Three lower bounds compared for a particle on the 4-sphere

(a) A particle on the unit 4-sphere has H = −∇² + V with V = −2 cos²θ − (1/2) cos³θ (ħ²/2m = 1), where θ is the angle from a pole. E₀ is its lowest energy. Bound E₀ by a solvable potential, by a factorization and by Temple's inequality.
(b) As in (a), with V = −2 cos²θ − cos³θ.

Bounds are rounded outwards (lower ones down, upper ones up), and energy variances are rounded up. Gaps, percentages and ratios of misses come from the rounded numbers as printed.

(a) The ground state has no node, so work among functions of θ alone. Here ∇²ψ = ψ″ + 3ψ′ cot θ, with weight sin³θ. With c = cos θ ∈ [−1, 1], V = −c³/2 − 2c².

Without V, level n is n(n + 3). Since
  V + 5/2 = −c³/2 − 2c² + 5/2 = (1 − c)[(c + 1)(c/2 + 2) + 1/2] ≥ 0
min–max gives E₀ ≥ −5/2.

For real W(θ), integrating ‖ψ′ + Wψ‖² by parts gives H = A†A + U, with A = d/dθ + W and U = V + div W − W², where div W = W′ + 3W cot θ. As A†A ≥ 0, E₀ ≥ inf U, and a number lies under U if the difference can be written with no negative term. With W = ac sin θ, U = a²c⁴ − c³/2 + (−a² + 5a − 2)c² − a, and inf U is largest near a = 0.500. For W = (c/2) sin θ,
  div W = 5c²/2 − 1/2 and W² = c²/4 − c⁴/4
  U = c⁴/4 − c³/2 + c²/4 − 1/2
  U + 1/2 = c⁴/4 − c³/2 + c²/4 = (1/4)c²(1 − c)² ≥ 0
so E₀ ≥ −1/2 = −0.5.

Let E₁ be the next level in this sector. Without V, level n is n(n + 3). Since
  V + 5/2 = −c³/2 − 2c² + 5/2 = (1 − c)[(c + 1)(c/2 + 2) + 1/2] ≥ 0
min–max gives E₁ ≥ 4 − 5/2 = 3/2. If E₁ ≥ ρ, then (H − E₀)(H − ρ) ≥ 0, so a state of mean energy η < ρ and variance σ² gives Temple's bounds η − σ²/(ρ − η) ≤ E₀ ≤ η.

For ψ = 1, Hψ = −c³/2 − 2c². Averaging over the normalized measure, ⟨cⁿ⁺²⟩/⟨cⁿ⟩ = (n + 1)/(n + 5) and odd moments vanish, so ⟨c²⟩ = 1/5, ⟨c⁴⟩ = 3/35 and ⟨c⁶⟩ = 1/21. Then
  (ψ, Hψ) = ⟨−c³/2 − 2c²⟩ = −2/5
  ‖Hψ‖² = ⟨c⁶/4 + 2c⁵ + 4c⁴⟩ = 1/84 + 12/35 = 149/420
so η = −2/5 and σ² = 149/420 − (2/5)² = 409/2100. Thus E₀ ≥ −2/5 − (409/2100)/(3/2 + 2/5) = −401/798 > −0.503.

So −0.500 ≤ E₀ ≤ −0.400, a gap of 4.8% of the zero-point energy (2.08). Numerically (uncertified) E₀ ≈ −0.4226. On the same scale the lower bounds −2.500, −0.500 and −0.503 miss it by 100%, 3.7% and 3.9%, and the upper by 1.1%.

(b) With c = cos θ ∈ [−1, 1], V = −c³ − 2c².

Without V, level n is n(n + 3). Since
  V + 3 = −c³ − 2c² + 3 = (1 − c)[(c + 3/2)² + 3/4] ≥ 0
min–max gives E₀ ≥ −3.

With W = ac sin θ, U = a²c⁴ − c³ + (−a² + 5a − 2)c² − a, and inf U is largest near a = 0.600. For W = (3c/5) sin θ,
  div W = 3c² − 3/5 and W² = 9c²/25 − 9c⁴/25
  U = 9c⁴/25 − c³ + 16c²/25 − 3/5
  U + 3/5 = 9c⁴/25 − c³ + 16c²/25 = c²(1 − c)(16/25 − 9c/25) ≥ 0
so E₀ ≥ −3/5 = −0.6.

Without V, level n is n(n + 3). Since
  V + 3 = −c³ − 2c² + 3 = (1 − c)[(c + 3/2)² + 3/4] ≥ 0
min–max gives E₁ ≥ 4 − 3 = 1.

For ψ = 1 + c/12 + c²/6, Hψ = −c⁵/6 − 5c⁴/12 − 7c³/6 − c²/3 + c/3 − 1/3. Averaging over the normalized measure, ⟨cⁿ⁺²⟩/⟨cⁿ⟩ = (n + 1)/(n + 5) and odd moments vanish, so ⟨c²⟩ = 1/5, ⟨c⁴⟩ = 3/35, ⟨c⁶⟩ = 1/21, ⟨c⁸⟩ = 1/33 and ⟨c¹⁰⟩ = 3/143. Then
  ‖ψ‖² = ⟨c⁴/36 + c³/36 + 49c²/144 + c/6 + 1⟩ = 1/420 + 49/720 + 1 = 1079/1008
  (ψ, Hψ) = ⟨−c⁷/36 − c⁶/12 − 19c⁵/48 − 41c⁴/72 − 41c³/36 − 13c²/36 + 11c/36 − 1/3⟩ = −1/252 − 41/840 − 13/180 − 1/3 = −11/24
  ‖Hψ‖² = ⟨c¹⁰/36 + 5c⁹/36 + 9c⁸/16 + 13c⁷/12 + 55c⁶/36 + 11c⁵/18 − 7c⁴/18 + 5c³/9 + c²/3 − 2c/9 + 1/9⟩ = 1/1716 + 3/176 + 55/756 − 1/30 + 1/15 + 1/9 = 46157/196560
so η = (−11/24)/(1079/1008) = −462/1079 and σ² = (46157/196560)/(1079/1008) − (462/1079)² < 0.0361. Thus E₀ ≥ −462/1079 − 0.0361/(1 + 462/1079) > −0.4535.

So −0.4535 ≤ E₀ ≤ −0.4281, a gap of 0.99% of the zero-point energy (2.57). Numerically (uncertified) E₀ ≈ −0.43245. On the same scale the lower bounds −3.0000, −0.6000 and −0.4535 miss it by 100%, 6.5% and 0.82%, and the upper by 0.17%. Here Temple's inequality comes 0.16755/0.02105 ≈ 8.0 times closer than the factorization.